Ising model on the Lieb lattice, with J₁, J₂, J₃′ and h

The infinite Lieb lattice consists of the integer points (x, y) with no odd coordinate (type A) or one (type B), with metric R² = x² + y². Each site has a spin σ = ±1, and H = Σ J σᵢσⱼ − Σ h σᵢ, counting each pair once, with couplings labelled by symmetry class.

class | R² | example | pairs per site
1 | 1 | (0,0) to (1,0), A–B | 4/3
2 | 2 | (1,0) to (0,1), B–B | 4/3
3′ | 4 | (−1,0) to (1,0), B–B, a site at its midpoint | 2/3

Bound the ground-state energy per site, E₀, for (J₁, J₂, J₃′, h) = (−3, 1, 2, 1), (4, 2, 2, 1), (−3, 1, 1, 4), (4, −1, 1, 1) and (3, 2, −1, 1).

With spatial averages M = ⟨σ⟩ and C = ⟨σᵢσⱼ⟩, the energy per site is E = (4/3)J₁C₁ + (4/3)J₂C₂ + (2/3)J₃′C₃′ − (1/3)hM_A − (2/3)hM_B. An inequality that holds in every state of a small cluster can be averaged over all the cluster's symmetry images. That makes it a linear constraint on these moments in any configuration, periodic or not. Below, a, b, c, … are the values on a cluster's sites, in order, and brackets give the classes of their pairs. Each step adds a constraint that the last optimum violates, and minimizes E again. The steps were picked from a wider search, with the final certificate known.

For (−3, 1, 2, 1), E = −(1/3)M_A − (2/3)M_B − 4C₁ + (4/3)C₂ + (4/3)C₃′. Term by term, E ≥ −23/3 at the moments (M_A, M_B, C₁, C₂, C₃′) = (1, 1, 1, −1, −1).
On the pair a (1,0), b (0,1) [types BB; in class 2], L₁ = ⟨(1−a)(1−b)⟩ = 1 − 2M_B + C₂ ≥ 0. It was −2 at the last optimum; now linear programming gives E ≥ −7 at (1, 0, 1, −1, −1).
On (0,0), (1,0) [types AB; in class 1], L₂ = ⟨(1−a)(1+b)⟩ = 1 − M_A + M_B − C₁ ≥ 0. It was −1; now E ≥ −20/3 at (0, 0, 1, −1, −1).
On the straight row a (−1,0), b (0,0), c (1,0) [types BAB; ab, bc in class 1; ac in 3′], ⟨(a−b+c)²⟩ = 3 − 4C₁ + 2C₃′ ≥ 1, as the sum is odd, so L₃ = 1 − 2C₁ + C₃′ ≥ 0. It was −2; now E ≥ −4 at (0, 0, 1, −1, 1).
On (0,0), (1,0), (0,1) [types ABB; ab, ac in 1; bc in 2], (b+c−a)² ≥ 1 gives L₄ = 1 − 2C₁ + C₂ ≥ 0. It was −2; now E ≥ −3 at (1, 0, 0, −1, −1).
On (−1,0), (1,0), (0,1) [types BBB; ac, bc in 2; ab in 3′], (a+b+c)² ≥ 1 gives L₅ = 1 + 2C₂ + C₃′ ≥ 0. It was −2; now E ≥ −25/9 at (1, 1/3, 1/3, −1/3, −1/3).
On the square a (0,−1), b (−1,0), c (1,0), d (0,1) [types BBBB; ab, ac, bd, cd in 2; ad, bc in 3′], ⟨(a+b+c+d−1)²⟩ = 5 − 8M_B + 8C₂ + 4C₃′ ≥ 1, so L₆ = 1 − 2M_B + 2C₂ + C₃′ ≥ 0. It was −2/3; now E ≥ −8/3 at (1, 1/2, 1/2, 0, 0).
The certificate is E + 8/3 = (1/6)L₁ + (7/6)L₃ + (5/6)L₄ + (1/6)L₆ + (1/3)(1 − M_A), in which no term is negative. From above, a search of periodic cells suggests σ = −1 only at (0,1), with periods (2,2), (2,−2) (6-site √2×√2 cell). Per cell 2 of 8, 4 of 8 and 2 of 4 pairs are antiparallel, which matches the optimum, so E₀ = −8/3.
Relative to the ordering energy (a uniformly random configuration’s energy minus this one’s), 8/3, the gap went 188%, 163%, 150%, 50%, 13%, 4.2%, 0, and dropping one constraint reopens it to 4.2% (L₁), 88% (L₃), 50% (L₄) or 4.2% (L₆). For general couplings the multipliers are (3h − 2J₁ − 4J₂ − 2J₃′)/6 on L₁, (2J₃′ + h − 2J₁ − 4J₂)/6 on L₃, (4J₂ − 2J₁ − 2J₃′ − h)/6 on L₄, (2J₁ + 4J₂ + 2J₃′ − h)/6 on L₆ and h/3 on (1 − M_A). Varying h alone, the proof holds for 2/3 ≤ h ≤ 2. Above 2 the structure is beaten by σ = +1 everywhere, with moments (1, 1, 1, 1, 1).

For (4, 2, 2, 1), E = −(1/3)M_A − (2/3)M_B + (16/3)C₁ + (8/3)C₂ + (4/3)C₃′. With L₁ to L₆, E ≥ −7 at (1, 0, −1, −1, 1).
On the sites of L₂, L₇ = ⟨(1−a)(1−b)⟩ = 1 − M_A − M_B + C₁ ≥ 0. It was −1; now E ≥ −20/3 at (0, 0, −1, −1, 1).
On the sites of L₄, (a+b+c)² ≥ 1 gives L₈ = 1 + 2C₁ + C₂ ≥ 0. It was −2; now E ≥ −13/3 at (−1, 1, −1, 1, −1).
On (−1,0), (1,0) [types BB; in class 3′], L₉ = ⟨(1−a)(1−b)⟩ = 1 − 2M_B + C₃′ ≥ 0. It was −2; now E ≥ −25/6 at (1/2, 0, −1/2, 0, −1).
On the sites of L₃, (a+b+c)² ≥ 1 gives L₁₀ = 1 + 2C₁ + C₃′ ≥ 0. It was −1; now E ≥ −10/3 at (2/3, 0, −1/3, −1/3, −1/3).
On the centred square a (0,−1), b (−1,0), c (0,0), d (1,0), e (0,1) [types BBABB; ac, bc, cd, ce in 1; ab, ad, be, de in 2; ae, bd in 3′], ⟨(a+b+c+d+e)²⟩ = 5 + 8C₁ + 8C₂ + 4C₃′ ≥ 1, so L₁₁ = 1 + 2C₁ + 2C₂ + C₃′ ≥ 0. It was −2/3; now E ≥ −3 at (0, 1/2, −1/2, 0, 0).
On the sites of L₁₁, ⟨(a+b+2c+d+e−1)²⟩ = 9 − 4M_A − 8M_B + 16C₁ + 8C₂ + 4C₃′ ≥ 1, so L₁₂ = 2 − M_A − 2M_B + 4C₁ + 2C₂ + C₃′ ≥ 0. It was −1; now E ≥ −8/3 at (1, −1/2, −1/2, 0, 0).
The certificate is E + 8/3 = L₈ + (1/2)L₁₀ + (1/2)L₁₁ + (1/3)L₁₂. Take σ = −1 only at (0,0), (1,0), (0,2), with periods (2,2), (2,−2) (6-site √2×√2 cell). Per cell 6 of 8, 4 of 8 and 2 of 4 pairs are antiparallel, and the moments are (−1, 1/2, −1/2, 0, 0), so E₀ = −8/3.
Relative to the ordering energy, 8/3, the gap went 163%, 150%, 63%, 56%, 25%, 13%, 0, and dropping one constraint reopens it to 38% (L₈), 38% (L₁₀), 13% (L₁₁) or 13% (L₁₂). The simpler choice of σ = −1 on type A and σ = +1 on type B has moments (−1, 1, −1, 1, 1), so the certificate's nonzero term is L₁₁ = 2, and it lies (1/2)·2 = 1 above the lower bound.

For (−3, 1, 1, 4), E = −(4/3)M_A − (8/3)M_B − 4C₁ + (4/3)C₂ + (2/3)C₃′. With L₁ to L₁₂, E ≥ −6 at (1, 1, 1, 1, 1).
The certificate is E + 6 = (4/3)L₁ + (2/3)L₃ + (4/3)(1 − M_A) + (8/3)(1 − C₁). Take σ = +1 everywhere. Per cell 0 of 4, 0 of 4 and 0 of 2 pairs are antiparallel, which matches the optimum, so E₀ = −6.
For general couplings the multipliers are 4J₂/3 on L₁, 2J₃′/3 on L₃, h/3 on (1 − M_A), (2h − 8J₂)/3 on (1 − M_B) and (−4J₁ − 4J₃′)/3 on (1 − C₁). Varying h alone, the proof holds for h ≥ 4.

For (4, −1, 1, 1), E = −(1/3)M_A − (2/3)M_B + (16/3)C₁ − (4/3)C₂ + (2/3)C₃′. With L₁ to L₁₂, E ≥ −19/3 at (−1, 1, −1, 1, 1).
The certificate is E + 19/3 = (1/3)L₇ + (1/6)L₉ + (1/2)L₁₀ + 4(1 + C₁) + (4/3)(1 − C₂). Take σ = −1 on type A and σ = +1 on type B. Per cell 4 of 4, 0 of 4 and 0 of 2 pairs are antiparallel, which matches the optimum, so E₀ = −19/3.
Relative to the ordering energy, 19/3, dropping one constraint reopens the gap to 11% (L₁₀). Dropping just L₇ or L₉ costs nothing. As M_A = −1 − L₇ + (1/2)L₉ − (1/2)L₁₀ + 2(1 + C₁), and M_A ≥ −1 always, any configuration within ε of E₀ has −1 ≤ M_A ≤ −1 + 3ε.

For (3, 2, −1, 1), E = −(1/3)M_A − (2/3)M_B + 4C₁ + (8/3)C₂ − (2/3)C₃′. With L₁ to L₁₂, E ≥ −11/3 at (1, 0, 0, −1, 1).
The certificate is E + 11/3 = (1/3)L₁ + 2L₈ + (1/3)(1 − M_A) + (1/3)(1 + C₂) + (2/3)(1 − C₃′). Take σ = −1 only where y ≡ 1 mod 2 (3-site cell). Per cell 2 of 4, 4 of 4 and 0 of 2 pairs are antiparallel, which matches the optimum, so E₀ = −11/3.
Relative to the ordering energy, 11/3, dropping one constraint reopens the gap to 18% (L₈). Dropping just L₁ costs nothing. For general couplings the multipliers are h/3 on L₁, 2J₁/3 on L₈, h/3 on (1 − M_A), (4J₂ − 2J₁ − h)/3 on (1 + C₂) and −2J₃′/3 on (1 − C₃′). Varying J₂ alone, the proof holds for J₂ ≥ 7/4.

The searches whose results were kept took 0.3 s.